Lehmann's bounds on three ¹Σg⁺ levels of Li₄¹⁰⁺ (line with spacings R, 2R/3 and R, R = 0.8 bohr)

Two electrons move in the continuum around fixed nuclei: Li(1), Li(2), Li(3) and Li(4) lie on a line in that order, with spacings R, 2R/3 and R, where R = 0.8. In atomic units Ĥ = h₁ + h₂ + 1/r₁₂, with h = −∇²/2 − 3/r_Li(1) − 3/r_Li(2) − 3/r_Li(3) − 3/r_Li(4). Energies omit the nuclear repulsion, 9/0.5333 + 2·9/0.8 + 2·9/1.3333 + 9/2.1333 ≈ 57.1. The point group is D∞h, of whose rotations about the z axis only multiples of 45° are used to sort the states. In the sector ¹Σg⁺ (totally symmetric), the levels are E₀ ≤ E₁ ≤ …, with each multiplet counted once. Enclose the lowest few together.

Energy bounds are rounded outwards (lower ones and ρ down, upper ones up), and certified gaps are rounded up. Heights above E₀ and their percentages come from the printed bounds.

The states of h below −5 are counted by the eigenvalues above 1 of its Birman–Schwinger kernel. Expanding that in 1540 Sturmians, with a bound on the rest, shows that eigenvalue number 16 is at most 0.959, so there are only 15: 4×σg + 3×σu + 2×πu + πg + δg. Gaussian orbitals |i⟩ approximate those, and 2×πu + 2×σu + πg + 2×σg + δg more allow for correlation. Bounds on their residuals prove h ≥ Σ eᵢ|i⟩⟨i| − 5(1 − P), where P projects on all 27. These are the main ones used below, with their radius about the centre of charge, their mean inverse distance from each kind of centre (which shows where they sit) and their e:

orbital | √⟨r²⟩ | ⟨1/r_Li(1)⟩ | ⟨1/r_Li(2)⟩ | e
1σg | 0.491 | 1.01 | 2.84 | −16.816
1σu | 0.870 | 1.51 | 1.72 | −13.082
2σg | 1.09 | 1.87 | 1.21 | −11.214
2σu | 1.1 | 1.52 | 1.76 | −8.837
3σg | 1.2 | 0.78 | 1.10 | −7.129
4σg | 1.9 | 0.79 | 0.78 | −5.246

Without repulsion a configuration has its bare energy, the sum of its e. A state with an electron outside P is only known to lie above −16.816 − 5 = −21.816, a ceiling on every bound from these orbitals. Bazley's projection restores part of the repulsion: by Cauchy–Schwarz, 1/r₁₂ is at least the operator that is (Q r₁₂ Q)⁻¹ on a set Q of configurations and 0 elsewhere, so that replacement lowers every level.

Alone in Q, a configuration is lifted by 1/⟨r₁₂⟩, which is less than its true ⟨1/r₁₂⟩, while the others stay at their bare energies. The lowest few are:

sector | configuration | bare | ⟨r₁₂⟩ | bare + 1/⟨r₁₂⟩ | ⟨1/r₁₂⟩
¹Σg⁺ | (1σg)² | −16.816 − 16.816 = −33.632 | 0.6258 | −32.03 | 2.13
¹Σg⁺ | 1σg 2σg | −16.816 − 11.214 = −28.030 | 1.098 | −27.12 | 1.25
¹Σg⁺ | (1σu)² | −13.082 − 13.082 = −26.164 | 1.086 | −25.24 | 1.37
¹Σg⁺ | 1σg 3σg | −16.816 − 7.129 = −23.945 | 1.202 | −23.11 | 1.08
¹Σg⁺ | (2σg)² | −11.214 − 11.214 = −22.428 | 1.335 | −21.68 | 1.30
¹Σg⁺ | 1σg 4σg | −16.816 − 5.246 = −22.062 | 1.790 | −21.50 | 0.778
¹Σg⁺ | 1σu 2σu | −13.082 − 8.837 = −21.919 | 1.131 | −21.03 | 1.54

That projection supplies a ρ ≤ Eₙ. Take the lowest n Ritz functions ψ of K correlated Gaussians, with upper bounds λ and residuals r = (Ĥ − λ)ψ. If their matrix of (Ĥ − x)(Ĥ − ρ) has k negative eigenvalues, then at least k levels lie between x and ρ, so Eₙ₋ₖ > x. That is Lehmann's bound. Even with half its kinetic energy, h is certified to stay above −24. So with T the electrons' kinetic energy and any s > 0, Ĥ + c ≥ (T + s)/2 for c = 48 + s/2. Dividing the product by Ĥ + c gives a weighted bound, in which (ρ + c)μ takes the place of ‖r‖² when x is near λ, for a certified μ ≥ 2⟨r|(T + s)⁻¹|r⟩. For comparison, "one by one" estimates the gap from applying that to single functions from the top down, each taking as its ρ the better of the result for the level above and Bazley's bound on it.

¹Σg⁺ has 6·7/2 (σg⊗σg) + 5·6/2 (σu⊗σu) + 4·5/2 (πu⊗πu) + 2·3/2 (πg⊗πg) + 2·3/2 (δg⊗δg) = 52 configurations. With Q made from the lowest orbitals:

orbitals | size of Q | E₀ ≥ | E₁ ≥ | E₂ ≥ | E₃ ≥
1 | 1 | −32.035 | −28.030 | −26.164 | −23.945
2 | 2 | −31.998 | −28.030 | −25.213 | −23.945
3 | 4 | −31.944 | −27.035 | −25.053 | −23.945
5 | 5 | −31.929 | −27.035 | −25.052 | −23.945
7 | 10 | −31.874 | −27.009 | −25.020 | −23.078
15 | 21 | −31.856 | −26.974 | −24.994 | −23.065
21 | 35 | −31.805 | −26.961 | −24.966 | −22.986
27 | 52 | −31.749 | −26.909 | −24.945 | −22.971

Take n = 3, ρ = −22.971, s = 10 and c = 53. In brackets is each Ritz value's gap to its weighted lower bound, with both rounded outwards:

K | λ₀ | λ₁ | λ₂ | seconds
12 | −31.532 (0.669) | −26.586 (4.820) | −24.588 (5.255) | 0.9
24 | −31.583 (0.230) | −26.769 (0.878) | −24.787 (2.009) | 1.9
48 | −31.609 (0.045) | −26.813 (0.159) | −24.840 (0.373) | 4.3
96 | −31.6137 (0.0057) | −26.821 (0.018) | −24.849 (0.044) | 11
192 | −31.61432 (0.00049) | −26.8218 (0.0019) | −24.8502 (0.0041) | 41
384 | −31.614373 (0.000050) | −26.82196 (0.00020) | −24.85037 (0.00045) | 180

At K = 384, the certified gaps compare with the estimates from the matrix's diagonal alone:

level | ‖r‖²/(ρ − λ) | unweighted gap | μ(ρ + c)/(ρ − λ) | weighted gap | one by one
E₀ | 0.791/8.643373 ≈ 0.092 | 0.092 | 1.41×10⁻⁵·30.029/8.643373 ≈ 4.9×10⁻⁵ | 0.000050 | 7.7×10⁻⁵
E₁ | 1.36/3.85096 ≈ 0.35 | 0.36 | 2.36×10⁻⁵·30.029/3.85096 ≈ 0.00018 | 0.00020 | 0.00034
E₂ | 1.05/1.87937 ≈ 0.56 | 0.56 | 2.77×10⁻⁵·30.029/1.87937 ≈ 0.00044 | 0.00045 | 0.00044

level | leading configurations (uncertified) | best enclosure | height above E₀
E₀ | (1σg)² 98% | [−31.614423, −31.614373] | —
E₁ | 1σg 2σg 96% | [−26.82216, −26.82196] | [4.792213, 4.792463] (±0.0026%)
E₂ | (1σu)² 95% | [−24.85082, −24.85037] | [6.763553, 6.764053] (±0.0037%)